Classical Heisenberg spins on the centred square lattice, with J₁, J₂ and J₃

The infinite centred square lattice consists of the integer points (x, y), of type A where x + y is even and B where it is odd, with metric R² = x² + y². Each site has a classical unit vector S in three dimensions, and H = Σ J Sᵢ·Sⱼ, counting each pair once, with couplings labelled by symmetry class.

class | R² | example | pairs per site
1 | 1 | (0,0) to (1,0), A–B | 2
2 | 2 | (0,0) to (1,1), A–A | 1
3 | 4 | (0,0) to (2,0), A–A | 1

Bound the ground-state energy per site, E₀, for (J₁, J₂, J₃) = (6, 3, 4), (5, 2, −1), (3, 2, −1) and (−4, 1, 1).

Decimal bounds are rounded outwards (lower ones down, upper ones up). Gaps come from the printed bounds.

The Luttinger–Tisza method relaxes |S| = 1 on every site to ⟨|S|²⟩ = 1 on average. The energy is then a quadratic form in Fourier modes, so E₀ ≥ min λ(k), where λ is the lowest eigenvalue of Λ = ½ Σ J e^(ik·r), summed over the separations r from one sublattice to another. Here k·r = ux + vy, and the sublattices are those of (0,0) and (1,0). The nonzero upper entries are
Λ₁₁ = 2J₂ cos u cos v + J₃(cos 2u + cos 2v)
Λ₁₂ = J₁(cos u + cos v)

Symmetric points of the zone, with some exact eigenvalues, are:
k₁ = (0°, 0°)
k₂ = (180°, 0°): 0, 2J₃ − 2J₂
k₃ = (90°, 90°): −2J₃, 0

For (6, 3, 4), in terms of each class's mean C = ⟨Sᵢ·Sⱼ⟩, the energy per site is E = 12C₁ + 3C₂ + 4C₃ ≥ −19. A squared sum of the spins a, b, c, … of a cluster is never negative, and averaging it over the cluster's symmetry images constrains these means. Brackets give the classes of its pairs. Elaborate squares can do better than simple ones, but are listed only where they match the best bound from λ.
On the straight row a (0,0), b (1,0), c (2,0) [ab, bc in class 1; ac in 3], ⟨|a + 2b + c|²⟩ = 6 + 8C₁ + 2C₃, so L₁ = 3 + 4C₁ + C₃ ≥ 0.
On the centred square a (1,−1), b (0,0), c (1,0), d (2,0), e (1,1) [ac, bc, cd, ce in 1; ab, ad, be, de in 2; ae, bd in 3], ⟨|a + b + 2c + d + e|²⟩ = 8 + 16C₁ + 8C₂ + 4C₃, so L₂ = 2 + 4C₁ + 2C₂ + C₃ ≥ 0.
On the square a (1,−1), b (0,0), c (2,0), d (1,1) [ab, ac, bd, cd in 2; ad, bc in 3], ⟨|b + c − a − d|²⟩ = 4 − 8C₂ + 4C₃, so L₃ = 1 − 2C₂ + C₃ ≥ 0. So E + 15/2 = (1/2)L₁ + (5/2)L₂ + L₃ ≥ 0.
In floating point, λ = −6.8924, 0, −8 at the symmetric points. The least found is −8, at k₃. That is weaker than the bound so far. The eigenvector at (90°, 90°) would need |S|² = (2, 0) on the sublattices.
Lyons and Kaplan fix ⟨|S|²⟩ on each type of site, so a shift of Λ’s diagonal that sums to zero costs unit spins nothing. Adding 8/11 on A and −8/11 on B lifts the least λ to −80/11, at k₁ and k₃. A grid of N steps along each reciprocal period misses at most B(2π/N)²/8, where B sums bounds on Λ's second derivatives in those phases. With B = 28, the grid N = 4096 (refined only where needed, in interval arithmetic) has the least λ = −80/11, and so proves E₀ ≥ −7.2728, in 3 s.
Coplanar spins at azimuth k·r + φ on the site at r (one φ for each sublattice), with k = (56.9°, 56.9°), φ = (0°, 180°), all at polar angle 90° (as whenever none is given), have C = (−0.54610, 0.29823, −0.40355) and E ≤ −7.2727. So −7.2728 ≤ E₀ ≤ −7.2727. Relative to the size of the upper bound, the gaps were 161% (bonds), 3.1% (squares) and 0.0014% (Lyons–Kaplan, all from the grid and rounding).

For (5, 2, −1), E = 10C₁ + 2C₂ − C₃ ≥ −13.
On (0,0), (1,0), (1,1) [ab, bc in 1; ac in 2], ⟨|a + 2b + c|²⟩ = 6 + 8C₁ + 2C₂, so L₄ = 3 + 4C₁ + C₂ ≥ 0. So E + 9 = 2L₄ + 2(1 + C₁) + (1 − C₃) ≥ 0.
Here λ = −9.0499, −6, 0 at the symmetric points. The least found is −9.0499, at k₁. That is weaker than the bound so far. The eigenvector at (0°, 0°) would need |S|² = (0.90, 1.10) on the sublattices.
Adding −1 on A and 1 on B lifts the least λ to −9, at k₁.
Collinear spins with k = (0°, 0°), φ = (0°, 180°) have C = (−1, 1, 1) and E = −9. So E₀ = −9. The gaps were 44% (bonds) and 0 (squares).

For (3, 2, −1), E = 6C₁ + 2C₂ − C₃ ≥ −9.
On the sites of L₄, L₅ = ⟨|2a + 3b + 2c|²⟩ = 17 + 24C₁ + 8C₂ ≥ 0. So E + 21/4 = (1/4)L₅ + (1 − C₃) ≥ 0.
Here λ = −5.0828, −6, 0 at the symmetric points. The least found is −6, at k₂. That is weaker than the bound so far. The eigenvector at (180°, 0°) would need |S|² = (2, 0) on the sublattices.
Adding 3/4 on A and −3/4 on B lifts the least λ to −21/4, at k₁ and k₂.
Collinear spins with k = (0°, 0°), φ = (0°, 180°) have C = (−1, 1, 1) and E = −5. Coplanar spins with k = (180°, 0°), φ = (0°, 180°) and polar angles (41.4°, 180°) have C = (−0.75011107, 0.12533323, 1) and E ≤ −5.2499. So −21/4 ≤ E₀ ≤ −5.2499. The gaps were 71% (bonds) and 0.0019% (squares, at the level of rounding).

For (−4, 1, 1), E = −8C₁ + C₂ + C₃ ≥ −10.
On the sites of L₁, ⟨|a − 2b + c|²⟩ = 6 − 8C₁ + 2C₃, so L₆ = 3 − 4C₁ + C₃ ≥ 0.
On the sites of L₄, ⟨|a − 2b + c|²⟩ = 6 − 8C₁ + 2C₂, so L₇ = 3 − 4C₁ + C₂ ≥ 0. So E + 6 = L₆ + L₇ ≥ 0.
Here λ = −6.2462, 0, −2 at the symmetric points. The least found is −6.2462, at k₁. That is weaker than the bound so far. The eigenvector at (0°, 0°) would need |S|² = (0.76, 1.24) on the sublattices.
Adding −2 on A and 2 on B lifts the least λ to −6, at k₁.
Collinear spins with k = (0°, 0°), φ = (0°, 0°) have C = (1, 1, 1) and E = −6. So E₀ = −6. The gaps were 67% (bonds) and 0 (squares).